A four-state model of the dipole moment μ_z of 2-picoline, bounded by hand

2-Picoline, C₆H₇N, has the SMILES Cc1ccccn1, whose order numbers its heavy atoms. Its heavy atoms are held planar, with these (x, y, z) in Å and their images under x → −x: C1 (0, −0.18, 2.22), C2 (0, −0.14, 0.72), C3 (0, 1.08, 0.02), C4 (0, 1.08, −1.37), C5 (0, −0.15, −2.04), C6 (0, −1.31, −1.27), N7 (0, −1.32, 0.07), H on C1 (0, −1.22, 2.56), H on C1 (−0.88, 0.32, 2.64). The other hydrogens lie on the outer bisectors, with C–H = 1.09 Å. π means odd in x. Take the Coulomb Hamiltonian Ĥ of 6 of its 8 valence π electrons (44 electrons in all are frozen) in 7 orbitals: π₂² π₃² π₄² of Hartree–Fock (RHF) in cc-pVDZ, and the 4 virtual π combinations closest to the STO-3G space. A is the dipole moment μ_z, Σqz over all charges q, about the centre of nuclear charge (in D).

Keep only the RHF determinant Φ and the normalized parts π₃ π₄ → π₅ π₆ of ĤΦ, π₄ → π₅ of AΦ and π₃² → π₅² of ĤΦ. In that order, rounding defines a finite model. With rows separated by semicolons, the energy above Φ's, in 0.01 Eh, is
H = [0, 9, 0, 8; 9, 78, −1, 1; 0, −1, 36, −1; 8, 1, −1, 70],
and A = −0.641 + 0.1B, with
B = [0, 0, 45, 0; 0, −6, 39, 0; 45, 39, −1, 0; 0, 0, 0, −12].
Enclose ⟨B⟩ in the lowest eigenvector ψ of H, whose eigenvalue is E₀. Bounds are rounded outwards.

The bounds on s² and 2sΔ, and the second proof's energy U, are rounded up before they are used. Widths and the percentage come from the printed numbers.

Without its first row and column, H has Gershgorin discs that start at 78 − 1 − 1 = 76, 36 − 1 − 1 = 34 and 70 − 1 − 1 = 68. By interlacing, its second eigenvalue is at least β = 34. The discs of B give −85 ≤ B ≤ 83. A trial vector with mean energy U and variance σ² is within an angle of ψ whose sine s obeys s² ≤ σ²/(σ² + (β − U)²). If B has mean b and variance Δ² in it, splitting ψ along and across it gives b − 2sΔ − s²(b + 85) ≤ ⟨B⟩ ≤ b + 2sΔ + s²(83 − b).

Φ itself has U = b = 0, σ² = 9² + 8² = 145 and Δ² = 45² = 2025. So s² ≤ 145/(145 + 34²) ≈ 0.112, 2sΔ ≤ 30.2, and ⟨B⟩ lies in [−40, 40].

First-order perturbation theory gives (1, −9/78, 0/36, −8/70), and 20 times that rounds to v = (20, −2, 0, −2). Then v·v = 408, Hv = (−34, 22, 4, 18) and Bv = (0, 12, 822, 24), so U = −760/408 ≈ −1.86275, σ² = 1980/408 − U² ≈ 1.3831, b = −72/408 ≈ −0.176 and Δ² = 676404/408 − b² ≈ 1658. So s² ≤ 1.3831/(1.3831 + 35.863²) ≈ 0.00108, 2sΔ ≤ 2.68, and ⟨B⟩ lies in [−3.0, 2.6].

Correcting each entry but the first by its residual over H_ii − U gives (20, −2 − 18.3/79.9, −4/37.9, −2 − 14.3/71.9), and 5 times that rounds to v = (100, −11, −1, −11). Then v·v = 10243, Hv = (−187, 32, −14, 20) and Bv = (−45, 27, 4072, 132), so U = −19258/10243 ≈ −1.8801132, σ² = 36589/10243 − U² ≈ 0.037272, b = −10321/10243 ≈ −1.008 and Δ² = 16601362/10243 − b² ≈ 1620. So s² ≤ 0.037272/(0.037272 + 35.88²) ≈ 2.90×10⁻⁵, 2sΔ ≤ 0.434, and ⟨B⟩ lies in [−1.45, −0.57].

A second proof needs no gap. If H + λB − L is positive, its mean in ψ gives λ⟨B⟩ ≥ L − E₀ ≥ L − U, with U = −1.88011 from the last v. Each L is just under the lowest eigenvalue of H + λB, found numerically, at the best of 12 round λ of each sign. For λ = 0.005 and L = −1.88537 that matrix is [1.88537, 9, 0.225, 8; 9, 79.85537, −0.805, 1; 0.225, −0.805, 37.88037, −1; 8, 1, −1, 71.82537]. Eliminating from the last row up, exactly but shown rounded, leaves [0.99432, 8.888619, 0.336381; 8.888619, 79.841447, −0.791077; 0.336381, −0.791077, 37.866447], then [0.991332, 8.895646; 8.895646, 79.824921], and finally 0.991332 − 8.895646²/79.824921 ≈ 6×10⁻⁶. All pivots are positive, so ⟨B⟩ ≥ (−1.88537 + 1.88011)/0.005 = −1.052.

For λ = −0.005 and L = −1.8786 that matrix is [1.8786, 9, −0.225, 8; 9, 79.9086, −1.195, 1; −0.225, −1.195, 37.8836, −1; 8, 1, −1, 71.9386]. Eliminating from the last row up, exactly but shown rounded, leaves [0.988952, 8.888794, −0.113794; 8.888794, 79.894699, −1.181099; −0.113794, −1.181099, 37.869699], then [0.988611, 8.885245; 8.885245, 79.857863], and finally 0.988611 − 8.885245²/79.857863 ≈ 9×10⁻⁶. All pivots are positive, so ⟨B⟩ ≤ (−1.8786 + 1.88011)/(−0.005) = −0.302.

The second proof's interval is 1.2 times narrower than the first proof's best. Together they put ⟨B⟩ in [−1.052, −0.57], and this model's ⟨A⟩ in [−0.7462, −0.698] D. Diagonalization (uncertified) gives E₀ = −1.88091, a second eigenvalue of 36.0 against β = 34, and ⟨B⟩ = −0.677, of whose size the width is 71%. With all ¹A′ states of these orbitals, ⟨A⟩ would be −0.60; the bounds cover neither the truncation nor the rounding.